Valence bonds for a Heisenberg magnet on the complete bipartite graph of 2 + 3 sites

Site i has spin sᵢ and spin vector Sᵢ (ħ = 1). Enclose the lowest level E₀ of total spin 1/2, for
  (a) H = 2S₁·S₃ + 3S₁·S₄ + 2S₁·S₅ + 3S₂·S₃ + 2S₂·S₄ + 3S₂·S₅, with all spins 1/2
  (b) H = 2S₁·S₃ + 2S₁·S₄ + 3S₁·S₅ + S₂·S₃ + 2S₂·S₄ + 2S₂·S₅, with all spins 1/2
  (c) H = 2S₁·S₃ + 2S₁·S₄ + S₁·S₅ + 2S₂·S₃ + S₂·S₄ + 2S₂·S₅, with all spins 1/2

Bounds, including those on percentages, are rounded outwards (lower ones down, upper ones up). Percentages come from the rounded numbers as printed.

(a) Let (i j) be the singlet ↑ᵢ↓ⱼ − ↓ᵢ↑ⱼ, and let the unpaired spin point up. A basis is a = (1 2)(3 4), b = (2 3)(4 5), c = (1 2)(4 5), d = (1 4)(2 3), e = (2 5)(3 4). The operator Tᵢⱼ = ½ − 2Sᵢ·Sⱼ is 1 minus the swap, and crossed bonds reduce by (1 3)(2 4) = (1 2)(3 4) + (1 4)(2 3) and (1 3)↑₂ = (1 2)↑₃ + (2 3)↑₁. It turns a, b, c, d, e into
  T₁₃: a + d, b + c, b + c, a + d, −a − b − c − d
  T₁₄: −d, −d, a + b + c + d + e, 2d, a + b + c + d + e
  T₁₅: a + e, b + d, −a − b − d − e, b + d, a + e
  T₂₃: −d, 2b, −b, 2d, −b
  T₂₄: a + d, b + e, −a − b − d − e, a + d, b + e
  T₂₅: −e, −e, a + b + c + d + e, a + b + c + d + e, 2e
Here H = 15/4 + K/2 with K = −2T₁₃ − 3T₁₄ − 2T₁₅ − 3T₂₃ − 2T₂₄ − 3T₂₅, and
  Ka = −6a + 2d + e
  Kb = −12b − 2c + d + e
  Kc = −2a − b − 8c − 2d − 2e
  Kd = −7a − 5b − 3c − 21d − 3e
  Ke = −3a − c − d − 13e

The characteristic polynomial is x⁵ + 60x⁴ + 1382x³ + 15300x² + 81477x + 167400 = (x² + 20x + 93)(x³ + 40x² + 489x + 1800). At x = −20.22 − u, x³ + 40x² + 489x + 1800 is −(u³ + 20.66u² + 97.9452u + 0.558…), which has no zero for u ≥ 0, and at x = −20.21 it has the other sign, about 0.42. The factor x² + 20x + 93 first vanishes at −10 − √7 ≈ −12.65. So the lowest root lies between −20.22 and −20.21. Hence −6.36 ≤ E₀ ≤ −6.355. The best single pairing, (1 4)(2 5), has −9/2, so resonance supplies between 29% and 30% of E₀.

(b) Here H = 3 + K/2 with K = −2T₁₃ − 2T₁₄ − 3T₁₅ − T₂₃ − 2T₂₄ − 2T₂₅, and
  Ka = −7a − d − e
  Kb = −9b − 2c − d
  Kc = a − 6c + d + e
  Kd = −6a − 5b − 2c − 15d − 2e
  Ke = −3a − b − 11e

The characteristic polynomial is x⁵ + 48x⁴ + 884x³ + 7824x² + 33344x + 54912 = (x + 6)(x⁴ + 42x³ + 632x² + 4032x + 9152). At x = −16.19 − u, x⁴ + 42x³ + 632x² + 4032x + 9152 is u⁴ + 22.76u³ + 164.7566u² + 380.17…u + 2.43…, and at x = −16.18 it is about −1.35. The factor x + 6 vanishes at −6. So the lowest root lies between −16.19 and −16.18. Hence −5.095 ≤ E₀ ≤ −5.09. The best single pairing, (1 5)(2 4), has −15/4, so resonance supplies between 26% and 27% of E₀.

(c) Here H = 5/2 + K/2 with K = −2T₁₃ − 2T₁₄ − T₁₅ − 2T₂₃ − T₂₄ − 2T₂₅, and
  Ka = −4a + d + e
  Kb = −8b − 2c + d + e
  Kc = −2a − 2b − 6c − 2d − 2e
  Kd = −5a − 3b − 2c − 14d − 2e
  Ke = −a + b − 8e

The characteristic polynomial is x⁵ + 40x⁴ + 612x³ + 4480x² + 15696x + 21120 = (x + 8)(x² + 14x + 44)(x² + 18x + 60). The factor x² + 18x + 60 first vanishes at −9 − √21 ≈ −13.58 and x² + 14x + 44 first vanishes at −7 − √5 ≈ −9.24. The lowest root is −9 − √21 ≈ −13.5826. Hence E₀ = −2 − √21/2 ≈ −4.2913. The best single pairing, (1 4)(2 5), has −3, so resonance supplies about 30% of E₀.